A one-dimensional complex A₂B₂ with contact forces

The real line holds two bosons A of mass 2 and charge −1 and two bosons B of mass 5 and charge 1. H = Σpᵢ²/2mᵢ + Σgᵢⱼδ(xᵢ − xⱼ) over six pairs (ħ = 1), with the charges' products g(AA) = 1, g(AB) = −1 and g(BB) = 1. Is A₂B₂ stable, and where is the bottom E of its spectrum?

Decimal bounds, including those on the margin of stability, are rounded outwards (lower ones down, upper ones up). Percentages come from the printed bounds.

A pair of reduced mass μ has the cusp exp(−κ|x|), with κ = −μg: κ(AA) = −1 × 1 = −1, κ(AB) = 1 × 10/7 = 10/7 and κ(BB) = −1 × 5/2 = −5/2. So AB is bound at −½ × 10/7 × 1 = −5/7.

Hall–Post: the internal kinetic energy is the sum of the pairs' relative ones with weights (mᵢ + mⱼ)/14, and each weight divides that pair's energy. Dropping the AA and BB repulsion leaves E ≥ −4 × (5/7)/(1/2) = −40/7 ≥ −5.7143.

Barta: E is at least the least Hψ/ψ of any positive ψ. The product ψ of the six cusps cancels every δ, and decays in each gap at the rate a = Σκ of the pairs spanning it. With vᵢ = −∂ᵢ ln ψ/mᵢ, the four orderings up to reflection have
ordering | a | v | Hψ/ψ = −Σ½mv²
AABB | 13/7, 40/7, 5/14 | −13/14, −27/14, 15/14, 1/14 | −169/196 − 729/196 − 1125/392 − 5/392 = −209/28
ABAB | 13/7, −9/14, 5/14 | −13/14, 1/2, −1/2, 1/14 | −169/196 − 5/8 − 1/4 − 5/392 = −7/4
ABBA | 13/7, −9/14, 13/7 | −13/14, 1/2, −1/2, 13/14 | −169/196 − 5/8 − 5/8 − 169/196 = −583/196
BAAB | 5/14, −9/14, 5/14 | −1/14, 1/2, −1/2, 1/14 | −5/392 − 1/4 − 1/4 − 5/392 = −103/196
The least value, in AABB, proves E ≥ −209/28 ≥ −7.4643. The rate between AB and AB is −9/14, so ψ is not normalizable and is no trial state.

The v need not be a gradient. Squaring ∂ᵢ + mᵢvᵢ proves E ≥ −max Σ½mv² whenever the separation speeds of two neighbours, before and after their exchange, add up to at least −2g: −2 for AA, 2 for AB and −2 for BB. The optimum rounds to this, with v reversed and negated in mirror images.
ordering | v | Σ½mv²
AABB | −0.24, −1.24, 0.58, 0 | 2.4362
ABAB | −1.09, −0.21, −0.03, 0.67 | 2.4215
ABBA | −0.93, 0.37, −0.37, 0.93 | 2.4143
BAAB | −0.62, 0.5, −0.5, 0.62 | 2.422
In AABB, for instance, AA has 2 × (−1) = −2, AB has 1.82 + 0.18 = 2 with ABAB and BB has 2 × (−0.58) = −1.16. Hence E ≥ −2.4362.

For an upper bound, let the rate in a gap depend freely on the two groups that it separates: a = 1.9 for A–AB₂, 1.9 for B–A₂B, 4.8 for A₂–B₂ and 1.2 for AB–AB.
ordering | probability, rounded to sum to 1 | v | Σ½mv² | contacts Σga
AABB | 0.1111 | −0.95, −1.45, 0.58, 0.38 | 4.207 | 1.9 − 4.8 + 1.9 = −1
ABAB | 0.4445 | −0.95, 0.14, −0.35, 0.38 | 1.435 | −1.9 − 1.2 − 1.9 = −5
ABBA | 0.2222 | −0.95, 0.14, −0.14, 0.95 | 1.903 | −1.9 + 1.2 − 1.9 = −2.6
BAAB | 0.2222 | −0.38, 0.35, −0.35, 0.38 | 0.9670 | −1.9 + 1.2 − 1.9 = −2.6
The unrounded entries give E ≤ −1.7458, and sums of 3, 8 and 24 such functions, with identical particles told apart and then symmetrized, give −1.8081, −1.8618 and −1.8816 (1.5 s).

Against E ≤ −1.8816, relative gaps are 204% for Hall–Post, 297% for Barta and 29% for the unrounded v, whose bound is −2.4244 (10 ms). Dropping the AA repulsion lowers that to −3.128. Dropping the BB repulsion lowers that to −2.828. Uncertified, the optimum's multipliers (and the trial state) give probability 0.297 (0.451) to ABAB, 0.266 (0.218) to ABBA and 0.105 (0.166) to BAAB, the trial state's three likeliest orderings, while ⟨δ⟩ is 0.37 (0.49) for AA, 1.31 (1.17) for AB and under 0.01 (0.40) for BB.

The same bound on the fragments gives thresholds of at least −1.5048 for A + AB₂, −10/7 for AB + AB, at least −1.1195 for B + A₂B and 0 for A₂ + B₂. So A₂B₂ is stable, by at least 0.3768, or about 20% of |E|.